A metal ion with 9 nuclei, in a field

An electron spin 1/2 has H = 800 Sᶻ + Σ A S·I (model values, MHz) with 1 × ⁵¹V (I = 7/2, A = 40), 2 × ¹⁴N (I = 1, A = 15), 2 × ¹H (I = 1/2, A = 6), 2 × ³¹P (I = 1/2, A = −4) and 2 × ¹H (I = 1/2, A = −8). Bound the lowest energy E at M = Sᶻ + Σ Iᶻ = −4, 0 and 6.

Bounds are rounded outwards (lower ones down, upper ones up), and the pieces' minima and the coefficients in Hψ/ψ are rounded down. Gains and percentages come from the printed bounds.

A star of bonds has no sign problem, so by Perron–Frobenius each group's total spin K is maximal in the lowest state, K = (7/2, 2, 1, 1, 1). Give each a piece A S·K + βSᶻ − μm, with m = Sᶻ + Kᶻ. These sum to H − μM if Σβ = 800 + 4μ, and then E ≥ μM + the sum of their minima. Their lower Breit–Rabi levels are −A/4 − μm − ½√(A²(K+½)² + 2Aβm + β²), or AK/2 ± β/2 − μm in the stretched states m = ±(K+½). With μ = 0, β = (576, 171, 53, 0, 0) gives E ≥ −362.000 − 101.656 − 29.820 − 2.000 − 4.000 = −499.476 at every M.

Barta's bound is E ≥ min Hψ/ψ for any ψ > 0, with the off-diagonal elements made negative. View a group as 2K qubits with n up, and take ψ = Π zⁿ. To the diagonal energy, flip-flops add −Σ|A|z(2K − n)/2 with the electron up, and −Σ|A|n/(2z) with it down.

M = −4. The basis state Sᶻ = −1/2, Kᶻ = (3/2, −2, −1, −1, −1) gives E ≤ −(800 + 40×3/2 − 15×2 − 6×1 + 4×1 + 8×1)/2 = −418. With μ = −19 the minima are:
  A = 40, β = 753.5, at m = 1: −10 + 19 − ½√(160² + 60280 + 753.5²) ≥ −395.241
  A = 15, β = 30.6, at m = −5/2 (stretched): 15 − 15.3 − 47.5 ≥ −47.800
  A = 6, β = −11.9, at m = −1/2: −1.5 − 9.5 − ½√(9² + 71.4 + 11.9²) ≥ −19.574
  A = −4, β = −22.6, at m = −3/2 (stretched): −2 + 11.3 − 28.5 ≥ −19.200
  A = −8, β = −25.6, at m = −3/2 (stretched): −4 + 12.8 − 28.5 ≥ −19.700
So E ≥ −395.241 − 47.800 − 19.574 − 19.200 − 19.700 + 76 = −425.515. With z = (5.2, 0.459, 0.144, 1, 1), Hψ/ψ is at least:
  electron up, Σn = 4: −436.634 + 124n₁ + 10.942n₂ + 3.432n₃, least at (0, 0, 0, 2, 2): −436.634
  electron down, Σn = 5: −318 − 23.847n₁ − 23.84n₂ − 23.834n₃, least at (5, 0, 0, 0, 0): −437.235
So E ≥ −437.235 by Barta. Diagonalizing 135 states certifies [−425.4835, −425.4834], with ⟨Kᶻ⟩ ≈ (1.47, −1.99, −1.00, −1.00, −1.00).

M = 0. The basis state Sᶻ = −1/2, Kᶻ = (7/2, 0, −1, −1, −1) gives E ≤ −(800 + 40×7/2 − 6×1 + 4×1 + 8×1)/2 = −473. With μ = −7.9 the minima are:
  A = 40, β = 550, at m = 3: −10 + 23.7 − ½√(160² + 132000 + 550²) ≥ −325.454
  A = 15, β = 240.4, at m = −1/2: −3.75 − 3.95 − ½√(37.5² − 3606 + 240.4²) ≥ −125.591
  A = 6, β = 2, at m = −3/2 (stretched): 3 − 1 − 11.85 ≥ −9.850
  A = −4, β = −11, at m = −3/2 (stretched): −2 + 5.5 − 11.85 ≥ −8.350
  A = −8, β = −13, at m = −3/2 (stretched): −4 + 6.5 − 11.85 ≥ −9.350
So E ≥ −325.454 − 125.591 − 9.850 − 8.350 − 9.350 = −478.595. With z = (5.3, 5.3, 1, 1, 1), Hψ/ψ is at least:
  electron up, Σn = 8: −601 + 126n₁ + 47.25n₂ + 6n₃, least at (0, 2, 2, 2, 2): −494.5
  electron down, Σn = 9: −318 − 23.774n₁ − 8.916n₂ − 6n₃, least at (7, 2, 0, 0, 0): −502.25
So E ≥ −502.25 by Barta. Diagonalizing 258 states certifies [−476.4916, −476.4915], with ⟨Kᶻ⟩ ≈ (3.49, 0.01, −1.00, −1.00, −1.00).

M = 6. The basis state Sᶻ = −1/2, Kᶻ = (7/2, 2, 1, 1, −1) gives E ≤ −(800 + 40×7/2 + 15×2 + 6×1 − 4×1 + 8×1)/2 = −490. With μ = 2 the minima are:
  A = 40, β = 545, at m = 3: −10 − 6 − ½√(160² + 130800 + 545²) ≥ −352.685
  A = 15, β = 166, at m = 3/2: −3.75 − 3 − ½√(37.5² + 7470 + 166²) ≥ −102.187
  A = 6, β = 50, at m = 1/2: −1.5 − 1 − ½√(9² + 300 + 50²) ≥ −29.338
  A = −4, β = 37, at m = 1/2: 1 − 1 − ½√(6² − 148 + 37²) ≥ −17.728
  A = −8, β = 10, at m = −3/2 (stretched): −4 − 5 + 3 ≥ −6.000
So E ≥ −352.685 − 102.187 − 29.338 − 17.728 − 6.000 + 12 = −495.938. With z = (15.37, 42.64, 108.1, 164.6, 1.989), Hψ/ψ is at least:
  electron up, Σn = 14: −4435.912 + 327.4n₁ + 327.3n₂ + 327.3n₃ + 327.2n₄ + 3.956n₅, least at (4, 4, 2, 2, 2): −500.2
  electron down, Σn = 15: −318 − 21.302n₁ − 7.676n₂ − 3.028n₃ + 1.987n₄ + 1.988n₅, least at (7, 4, 2, 2, 0): −499.9
So E ≥ −500.2 by Barta. Diagonalizing 47 states certifies [−493.1698, −493.1697], with ⟨Kᶻ⟩ ≈ (3.50, 2.00, 1.00, 1.00, −1.00).

Each bound's distance from the upper end of E's enclosure, relative to that end's gain below the basis state. The last two bounds optimize a log ψ that is quadratic in the n's:
M | gain | pieces | Barta | quadratic, lower | quadratic, upper
−4 | 7.4834 | 0.42% | 157% | −425.4836 (<0.01%) | −425.4834 (<0.01%)
0 | 3.4915 | 60% | 738% | −477.34 (24%) | −476.4907 (0.023%)
6 | 3.1697 | 87% | 222% | −493.1698 (<0.01%) | −493.1697 (<0.01%)